Stability against breakup of t d K⁻ π⁻ π⁻

Five point charges move in continuous three-dimensional space, with H = Σ pᵢ²/2mᵢ + Σᵢ<ⱼ qᵢqⱼ/rᵢⱼ and ħ = 1. Particles 1 to 5 are t, d, K⁻, π⁻, π⁻, with charges +1, +1, −1, −1, −1 and masses 26.58, 17.75, 4.672, 1.321, 1.321 in muon masses, so that energies are in muonic hartree. Only Coulomb forces act, and nothing decays. E is the bottom of the spectrum, at zero total momentum, with identical particles symmetric in space. Labels such as 13 name groups of particles. Is there a bound state, and by how much?

All bounds are rounded outwards (lower ones down, upper ones up). Percentages come from the printed numbers and, except the first trial function's, are rounded down.

By the HVZ theorem the continuum starts at the lowest breakup into two fragments. A trial energy proves binding only against lower bounds on those. A fragment with no attraction counts as 0, and a pair with attraction −g/r and ν = 1/mᵢ + 1/mⱼ has −g²/(2ν). Triples are bounded below by a verified local energy (Barta) or by their pairs, and quadruples by a splitting into triples or by H₂'s clamped-nuclei curve. Upper bounds come from Gaussians or from their own breakups. Rounded outwards:
13 (t K⁻): g = 1, ν = 1/26.58 + 1/4.672, energy [−1.98679, −1.98678]
14 (t π⁻), 15: g = 1, ν = 1/26.58 + 1/1.321, energy [−0.62923, −0.62922]
23 (d K⁻): g = 1, ν = 1/17.75 + 1/4.672, energy [−1.84926, −1.84925]
24 (d π⁻), 25: g = 1, ν = 1/17.75 + 1/1.321, energy [−0.61475, −0.61474]
123 (t d K⁻): [−2.08680, −2.07829], at least 4.6% below its pair 13
124 (t d π⁻), 125: [−0.69787, −0.69627], at least 10% below its pair 14
134 (t K⁻ π⁻), 135: [−1.98970, −1.98678], not shown to be below its pair 13
145 (t π⁻ π⁻): [−0.66561, −0.66235], at least 5.2% below its pair 14
234 (d K⁻ π⁻), 235: [−1.85200, −1.84925], not shown to be below its pair 23
245 (d π⁻ π⁻): [−0.64962, −0.64640], at least 5.1% below its pair 24
1234 (t d K⁻ π⁻), 1235: [−3.11943, −2.71447]
1245 (t d π⁻ π⁻): [−1.41831, −1.35863]
1345 (t K⁻ π⁻ π⁻): [−1.98993, −1.98678]
2345 (d K⁻ π⁻ π⁻): [−1.85223, −1.84925]

The breakups, up to symmetry, are:
fragments | their charges | energy
1234 + 5 | 0, −1 | [−3.11943, −2.71447]
245 + 13 | −1, 0 | [−2.63641, −2.63318]
134 + 25 | −1, 0 | [−2.60445, −2.60152]
145 + 23 | −1, 0 | [−2.51487, −2.51160]
234 + 15 | −1, 0 | [−2.48123, −2.47847]
123 + 45 | +1, −2 | [−2.08680, −2.07829]
1345 + 2 | −2, +1 | [−1.98993, −1.98678]
2345 + 1 | −2, +1 | [−1.85223, −1.84925]
1245 + 3 | 0, −1 | [−1.41831, −1.35863]
124 + 35 | +1, −2 | [−0.69787, −0.69627]
345 + 12 | −3, +2 | 0
The lowest is 1234 + 5.

A first trial function is exp(−Σ aᵢⱼrᵢⱼ²), with a₁₃ = 4.5, a₁₄ = a₁₅ = 0.0030, a₂₃ = 0.026, a₂₄ = a₂₅ = 0.18 and the rest zero. Its kinetic energy is (3/2)Σaν ≈ (3/2)(4.5 × 0.2517 + 2 × 0.0030 × 0.7946 + 0.026 × 0.2704 + 2 × 0.18 × 0.8133) ≈ 2.156. Each ⟨1/r⟩ is √(8/(πΩ)), where Ω is the pair's resistance in a network of conductances aᵢⱼ: Ω₁₂ = 31.49, Ω₁₃ = 0.2220, Ω₁₄ = Ω₁₅ = 35.93, Ω₂₃ = 31.35, Ω₂₄ = Ω₂₅ = 5.473, Ω₃₄ = Ω₃₅ = 35.80, Ω₄₅ = 10.93. The potential energy is 0.2844 − 3.387 − 2 × 0.2662 − 0.2850 − 2 × 0.6821 + 2 × 0.2667 + 0.4827 ≈ −4.268. The total, about −2.112, is 32% short of −3.11943.

Sums of such Gaussians, symmetrized and with every aᵢⱼ locally optimized as a random search adds terms, under a growing cap on their widths, give in ball arithmetic the upper bounds U. Margins are relative, and rounded down.
Gaussians | U | margin below −3.11943 | below −2.71447 (no proof) | seconds
1 | −2.124 | −32.0% | −21.8% | 0.2
4 | −2.457 | −21.3% | −9.49% | 0.8
12 | −2.682 | −14.1% | −1.20% | 2.2
35 | −2.73725 | −12.3% | 0.839% | 4.8
100 | −2.75084 | −11.9% | 1.33% | 12
300 | −2.75391 | −11.8% | 1.45% | 51

The best U is 0.039 below the fragments' own upper bound, but two upper bounds prove nothing. Binding stays unproved until 1234 + 5 can be shown to lie above −2.75391. A separate splitting of H into triples gives E ≥ −4.0725, so the binding energy is at most 1.36.

In the last trial state (⟨1/r⟩ is rounded so as to raise the energy, and ⟨r⟩ is uncertified):
pairs | qᵢqⱼ | ⟨1/r⟩ | ⟨r⟩ | ⟨r⟩ of the pair alone
12 | +1 | 1.4481 | 0.839 | –
13 | −1 | 3.1546 | 0.515 | 0.377
14, 15 | −1 | 0.78604 | 2.16 | 1.19
23 | −1 | 2.4133 | 0.687 | 0.406
24, 25 | −1 | 0.82214 | 2.12 | 1.22
34, 35 | +1 | 0.71166 | 2.21 | –
45 | +1 | 0.40514 | 3.36 | –